A two-electron InN quantum dot in a magnetic field

Two electrons move in a continuous plane with ħω₀ = 3 meV of parabolic confinement and a perpendicular field of 1 T. InN is modelled by one band with m* = 0.07, dielectric constant 15 and |g*| = 1.7, taking 1 hartree = 27211.4 meV and μ_B = 0.057884 meV/T as exact. Is the ground state a singlet or a triplet?

Bounds on ε, on energies and on the fields at which levels change order are rounded outwards (lower ones down, upper ones up). Percentages come from the printed bounds.

In meV, ½ħω_c = 0.057884 × 1/0.07 = 0.826914, ħω = √(3² + 0.826914²) = 3.11188, and the effective hartree is 27211.4 × 0.07/15² = 8.46577. So the relative motion is p² + r²/4 + λ/r with λ = √(8.46577/3.11188) = 1.64938. If λ/r raises its lowest level of angular momentum m by ε, the energy is 3.11188(2 + m + ε) − 0.826914m, less 1.7 × 0.057884 × 1 = 0.098403 for the triplets of odd m. Only m ≥ 0 can win.

In the free state, Bazley gives ε ≥ min(λ/⟨r⟩, 2), and first order ε ≤ λ⟨r⟩/(2m + 1). The tangent 1/r ≥ 3/2a − r²/2a³ leaves an oscillator.
m | ⟨r⟩ | Bazley | a | tangent | first order
0 | √(π/2) | 1.316 | 1.8 | 1.3745 + 1(√0.4344 − 1), so 1.033 | 2.068
1 | (3/2)√(π/2) | 0.877 | 2.2 | 1.1246 + 2(√0.6902 − 1), so 0.786 | 1.034
2 | (15/8)√(π/2) | 0.701 | 2.6 | 0.9516 + 3(√0.8123 − 1), so 0.655 | 0.776

Now let f be that state times n powers of r. Rayleigh–Ritz gives upper bounds, and the inner projection λ/r ≥ λ|g⟩⟨g|r|g⟩⁻¹⟨g|, on the functions g = (free Hamiltonian − energy)f, gives lower ones.
m | at λ = 0 | simple bounds | n = 8
0 | 6.224 | [10.318, 12.660] | [10.84964, 10.84965]
1 | 8.410 | [11.139, 11.629] | [11.38420, 11.38421]
2 | 10.794 | [12.975, 13.209] | [13.11774, 13.11775]
The tangent at a = 2.9 puts m = 3 above 14.762 even with the Zeeman term, and rises by about 2.1 for each further m. So the ground state is the m = 0 singlet, with the m = 1 triplet 0.53455 to 0.53457 meV higher. Of the listed m, the simple bounds would leave m = 0 and 1 open.

The first five m have these energies at other fields, where a higher m may lie lower.
B (T) | ħω | λ | m = 0 | m = 1 | m = 2 | m = 3 | m = 4
0 | √(9 + 0²) = 3.000 | 1.680 | [10.522, 10.523] | [11.916, 11.917] | [14.280, 14.281] | [16.928, 16.929] | [19.700, 19.701]
0.25 | √(9 + 0.2067²) = 3.007 | 1.678 | [10.543, 10.544] | [11.709, 11.710] | [13.898, 13.899] | [16.322, 16.323] | [18.917, 18.918]
0.5 | √(9 + 0.4135²) = 3.028 | 1.672 | [10.605, 10.606] | [11.553, 11.554] | [13.578, 13.579] | [15.790, 15.791] | [18.224, 18.225]
1.5 | √(9 + 1.240²) = 3.246 | 1.615 | [11.240, 11.241] | [11.392, 11.393] | [12.879, 12.880] | [14.371, 14.372] | [16.285, 16.286]
2 | √(9 + 1.654²) = 3.426 | 1.572 | [11.758, 11.759] | [11.557, 11.558] | [12.837, 12.838] | [14.034, 14.035] | [15.757, 15.758]
3 | √(9 + 2.481²) = 3.893 | 1.475 | [13.092, 13.093] | [12.254, 12.255] | [13.219, 13.220] | [13.929, 13.930] | [15.374, 15.375]

These selected pairs of levels provably change order:
m | n | between (T) | width/upper end | time
0 and 1 | 2 | 1.690 and 1.743 | 3.0% | 0.28 s
0 and 1 | 3 | 1.71036 and 1.71112 | 0.044% | 0.28 s
0 and 1 | 4 | 1.71050 and 1.71054 | 0.0023% | 0.24 s
0 and 1 | 6 | 1.71050 and 1.71051 | 0.00058% | 0.25 s
1 and 3 | 8 | 6.73552 and 6.73553 | 0.00015% | 0.25 s